Critical couplings of the tail 1/r⁴ − 1/r⁶ outside a hard core in four dimensions, from Birman–Schwinger traces

In the continuum in four dimensions, H = −∇² − g v(r) (ħ = 1, mass ½), with v(r) = 1/r⁴ − 1/r⁶ outside a hard core at r = 1, where the wavefunction vanishes. Bound states with ℓ = 0 appear at couplings g₁ < g₂ < …. Bound the first two from the sums Tₙ = Σⱼ gⱼ⁻ⁿ, then repeat for ℓ = 1 and for ℓ = 2.

Bounds are rounded outwards (lower ones down, upper ones up). Percentages come from the printed numbers.

At zero energy the decaying radial function is f/r², with f″ − f′/r = −g v f and f(∞) = 1. It fits the core when the Jost function D(g) = f(1) vanishes. In f = Σ(−g)ⁿfₙ, with f₀ = 1, the step from v fₙ to fₙ₊₁ turns r^(−p) into r^(2−p)/((p − 2)p). With D = Σ(−g)ⁿdₙ:

v f₀ = 1/r⁴ − 1/r⁶
f₁ = 1/(8r²) − 1/(24r⁴)
d₁ = 1/8 − 1/24 = 1/12 ≈ 0.08333333
v f₁ = 1/(8r⁶) − 1/(6r⁸) + 1/(24r¹⁰)
f₂ = 1/(192r⁴) − 1/(288r⁶) + 1/(1920r⁸)
d₂ = 1/192 − 1/288 + 1/1920 = 13/5760 ≈ 0.002256944
v f₂ = 1/(192r⁸) − 5/(576r¹⁰) + 23/(5760r¹²) − 1/(1920r¹⁴)
f₃ = 1/(9216r⁶) − 1/(9216r⁸) + 23/(691200r¹⁰) − 1/(322560r¹²)
d₃ = 1/9216 − 1/9216 + 23/691200 − 1/322560 = 73/2419200 ≈ 0.00003017526
v f₃ = 1/(9216r¹⁰) − 1/(4608r¹²) + 49/(345600r¹⁴) − 11/(302400r¹⁶) + 1/(322560r¹⁸)
f₄ = 1/(737280r⁸) − 1/(552960r¹⁰) + 7/(8294400r¹²) − 11/(67737600r¹⁴) + 1/(92897280r¹⁶)
d₄ = 1/737280 − 1/552960 + 7/8294400 − 11/67737600 + 1/92897280 = 781/3251404800 ≈ 2.402039×10⁻⁷
d₅ ≈ 1.268139×10⁻⁹, d₆ ≈ 4.764400×10⁻¹²

Decimals are shown rounded, and later steps use unrounded values. D is the determinant Π(1 − g/gⱼ) of a positive kernel, so T₁ = d₁, T₂ = d₁T₁ − 2d₂, and so on by Newton's identities:

T₂ = 1/144 − 13/2880 = 7/2880 ≈ 0.002430556
T₃ = 7/34560 − 13/69120 + 73/806400 = 127/1209600 ≈ 0.0001049934
T₄ = 127/14515200 − 91/16588800 + 73/29030400 − 781/812851200 = 979/203212800 ≈ 4.817610×10⁻⁶
T₅ ≈ 2.241696×10⁻⁷, T₆ ≈ 1.046919×10⁻⁸

Positivity means Tₙ^(−1/n) < g₁ < Tₙ₋₁/Tₙ. By Bonferroni's inequalities, the first zero of D cut off at order n is a lower bound for odd n and an upper one for even n. A validated node count gives 21.38230 < g₁ < 21.38231, and brackets give each printed bound's relative error, from the middle of that interval.

n | Tₙ^(−1/n) | Tₙ₋₁/Tₙ | zero at order n
1 | 12.0 (44%) | none | 12.0 (44%)
2 | 20.2 (5.5%) | 34.3 (60%) | none
3 | 21.19 (0.90%) | 23.2 (8.5%) | 19.8 (7.4%)
4 | 21.344 (0.18%) | 21.80 (2.0%) | 21.67 (1.3%)
5 | 21.3739 (0.039%) | 21.50 (0.55%) | 21.361 (0.10%)
6 | 21.3803 (0.0094%) | 21.413 (0.14%) | 21.3837 (0.0065%)

Four traces also define a 2×2 Ritz problem, (T₁ − gT₂)(T₃ − gT₄) = (T₂ − gT₃)², or g² − (47560/223)g + 924000/223 = 0. Its roots G₁ ≈ 21.620 and G₂ ≈ 191.65 give g₁ ≤ 21.62, 1.8 times closer than T₃/T₄, and g₂ ≤ 192. Taking G₂⁻⁴ ≈ 7.41×10⁻¹⁰ out of T₄ raises that trace's bound from 21.34480 to g₁ ≥ 21.34562, which removes 2.2% of its error. Taking G₁⁻² ≈ 0.0021394 out of T₂ gives g₂ ≥ 58.6, which is 22% below the node count's g₂ ≈ 74.779.

For ℓ = 1, the divisor is (p − 2)(p + 2):
v f₀ = 1/r⁴ − 1/r⁶
f₁ = 1/(12r²) − 1/(32r⁴)
d₁ = 1/12 − 1/32 = 5/96 ≈ 0.05208333
v f₁ = 1/(12r⁶) − 11/(96r⁸) + 1/(32r¹⁰)
f₂ = 1/(384r⁴) − 11/(5760r⁶) + 1/(3072r⁸)
d₂ = 1/384 − 11/5760 + 1/3072 = 47/46080 ≈ 0.001019965
v f₂ = 1/(384r⁸) − 13/(2880r¹⁰) + 103/(46080r¹²) − 1/(3072r¹⁴)
f₃ = 1/(23040r⁶) − 13/(276480r⁸) + 103/(6451200r¹⁰) − 1/(589824r¹²)
d₃ = 1/23040 − 13/276480 + 103/6451200 − 1/589824 = 3299/309657600 ≈ 0.00001065370
d₄ = 1157/16647192576
T₂ = 25/9216 − 47/23040 = 31/46080 ≈ 0.0006727431
T₃ = 31/884736 − 47/884736 + 3299/103219200 = 4297/309657600 ≈ 0.00001387662
T₄ = 4297/5945425920 − 1457/2123366400 + 3299/5945425920 − 1157/4161798144 = 8153/26011238400 ≈ 3.134414×10⁻⁷
Then g² − 381.8443g + 14758.62 = 0, so 42.26 ≤ g₁ ≤ 43.7 and, from T₂, 82 ≤ g₂ ≤ 339.

For ℓ = 2, the divisor is (p − 2)(p + 4):
v f₀ = 1/r⁴ − 1/r⁶
f₁ = 1/(16r²) − 1/(40r⁴)
d₁ = 1/16 − 1/40 = 3/80 = 0.0375
v f₁ = 1/(16r⁶) − 7/(80r⁸) + 1/(40r¹⁰)
f₂ = 1/(640r⁴) − 7/(5760r⁶) + 1/(4480r⁸)
d₂ = 1/640 − 7/5760 + 1/4480 = 23/40320 ≈ 0.0005704365
v f₂ = 1/(640r⁸) − 1/(360r¹⁰) + 29/(20160r¹²) − 1/(4480r¹⁴)
f₃ = 1/(46080r⁶) − 1/(40320r⁸) + 29/(3225600r¹⁰) − 1/(967680r¹²)
d₃ = 1/46080 − 1/40320 + 29/3225600 − 1/967680 = 47/9676800 ≈ 4.856978×10⁻⁶
d₄ = 3581/134120448000
T₂ = 9/6400 − 23/20160 = 107/403200 ≈ 0.0002653770
T₃ = 107/10752000 − 23/1075200 + 47/3225600 = 101/32256000 ≈ 3.131200×10⁻⁶
T₄ = 101/860160000 − 2461/16257024000 + 47/258048000 − 3581/33530112000 ≈ 4.137643×10⁻⁸
Then g² − (11134800/18169)g + 39963.98 = 0, so 70.12 ≤ g₁ ≤ 74.2 and, from T₃, 113 ≤ g₂ ≤ 539.

In these two cases node counts give g₁ ≈ 42.499 and 70.932, and g₂ ≈ 112.11 and 156.77, so g₂/g₁ goes from 3.50 to 2.64 and 2.21. Bargmann's 1/T₁ now falls short of g₁ by 55% and 62%, and T₂^(−1/2) by 9.3% and 13%. These intervals don't order the second ℓ = 0 level and the first ℓ = 2 level, which the node count puts at g ≈ 74.779 and 70.932.